Four spin-½ fermions in a harmonic trap with a dimple, in one dimension

Four spin-½ fermions (ħ = m = 1) move in the continuum on the whole line, in the potential v(x) = 0.25x² − 2 exp(−(x − 0.25)²). They have the Gaussian repulsion w(r) = 4 exp(−4r²). E is the lowest singlet, and E′ the lowest triplet.

Bounds, including those on v, orbital energies and Onsager's cost, are rounded outwards (lower ones down, upper ones up). Gaps come from the printed numbers.

Cutting the line at ±6 with Neumann conditions can only lower E, and v ≥ 8.999 outside. With one, two, three or four particles out there, their repulsion dropped and the rest bounded as below, the energy is at least 0.103 + 8.999 = 9.102, −1.020 + 2 × 8.999 = 16.978, −1.084 + 3 × 8.999 = 25.913 or 4 × 8.999 = 35.996. So a lower bound for |x| < 6 holds on the whole line, up to 9.102.

Inside the cuts, orbitals 1 to 4 have energies of at least −1.084, 0.392, 1.354, 2.128. Dropping w gives E ≥ −2 × 1.084 + 2 × 0.392 = −1.384.

Onsager: w is positive definite, so the four particles with countercharges 0.6, 0.7, 0.7 and 0.6 at −1.5, −0.25, 0.5 and 1.5 have energy ≥ 0, self-terms included. In place of their repulsion, v gains 0.6w(|x + 1.5|) + 0.7w(|x + 0.25|) + 0.7w(|x − 0.5|) + 0.6w(|x − 1.5|), at a cost of ½(4 + 0.6² + 0.7² + 0.7² + 0.6²)w(0) + 0.49w(0.75) + 0.42w(1) + 0.42w(1.25) + 0.42w(1.75) + 0.42w(2) + 0.36w(3) ≤ 11.641. The new levels inside the cuts give E ≥ 2 × 1.538 + 2 × 2.156 − 11.641 = −4.253, worse than dropping w.

A preliminary trial state gives E ≤ 2.06. Bazley's inequality w ≥ P[P(w + c)⁻¹P]⁻¹P − c holds for any projection P and shift c > 0. If P keeps the orbital products with energy under the cutoff 2.06 + 6c, all others stay at or above 2.06, and a finite matrix gives the bound. Projected singly, the pairs in the orbitals (1,1,2,2), even or odd under exchange, would trade means for harmonic means:
pair | number | ⟨w⟩ | 1/⟨1/(w + 0.2)⟩ − 0.2
(1,1) even | 1 | 1.615 | 0.391
(1,2) odd | 3 | 0.775 − 0.552 ≈ 0.223 | 0.052
(1,2) even | 1 | 0.775 + 0.552 ≈ 1.327 | 0.261
(2,2) even | 1 | 0.948 | 0.123
First order is about −1.384 + 1.615 + 3 × 0.223 + 1.327 + 0.948 ≈ 3.175. The cutoff 3.26 keeps 18 singlets and gives 0.217. The best trial state's main configurations in the first eight orbitals have these uncertified weights.
orbitals | energy | in that matrix's lowest state | in the best trial state
(1,1,2,2) | −2 × 1.084 + 2 × 0.392 = −1.384 | 0.8990 | 0.5408
(1,1,2,4) | −2 × 1.084 + 0.392 + 2.128 = 0.352 | 0.0677 | 0.2662
(1,1,3,3) | −2 × 1.084 + 2 × 1.354 = 0.540 | 0.0134 | 0.0730
(1,2,2,3) | −1.084 + 2 × 0.392 + 1.354 = 1.054 | 0.0104 | 0.0423
(1,1,2,3) | −2 × 1.084 + 0.392 + 1.354 = −0.422 | 0.0061 | 0.0157
(1,2,3,4) | −1.084 + 0.392 + 1.354 + 2.128 = 2.790 | under 0.0001 | 0.0072
(2,2,4,4) | 2 × 0.392 + 2 × 2.128 = 5.040 | left out | 0.0057
all others | – | 0.0034 | 0.0491

Rayleigh–Ritz with walls at ±6 gives upper bounds, and gaps are relative to w's effect, 3.30.
c | cutoff | Neumann states | lower | upper | gap | time
0.2 | 3.26 | 18 | 0.21 | 2.20 | 60% | 60 ms
0.5 | 5.06 | 52 | 1.06 | 2.08 | 31% | 70 ms
1 | 8.06 | 160 | 1.53 | 1.98 | 14% | 0.12 s
2 | 14.06 | 890 | 1.80 | 1.92 | 3.6% | 0.62 s
So 1.80 ≤ E ≤ 1.92. The trial state has ⟨Σw⟩ ≈ 2.21 and largest natural occupations 1.940, 1.783, 0.193, 0.049.

The same method encloses the other states.
state | bound without w (inside the cuts) | main orbitals and weight | lower | upper | minus E
lowest triplet | −0.422 | (1,1,2,3), 73% | 2.02 | 2.14 | [0.10, 0.34]
lowest quintet | 2.790 | (1,2,3,4), 94% | 3.478 | 3.518 | [1.558, 1.718]
The ratio of the quintet's excitation energy to the triplet's lies in [4.5, 17.2].

Other repulsions give:
w | E | E′ − E (≥ 0 by Lieb–Mattis)
0.4 exp(−4r²) | [−0.9451, −0.9395] | [0.8374, 0.8475]
exp(−4r²) | [−0.351, −0.325] | [0.643, 0.710]
2 exp(−4r²) | [0.504, 0.569] | [0.361, 0.546]
6 exp(−4r²) | [2.60, 2.85] | [0, 0.36]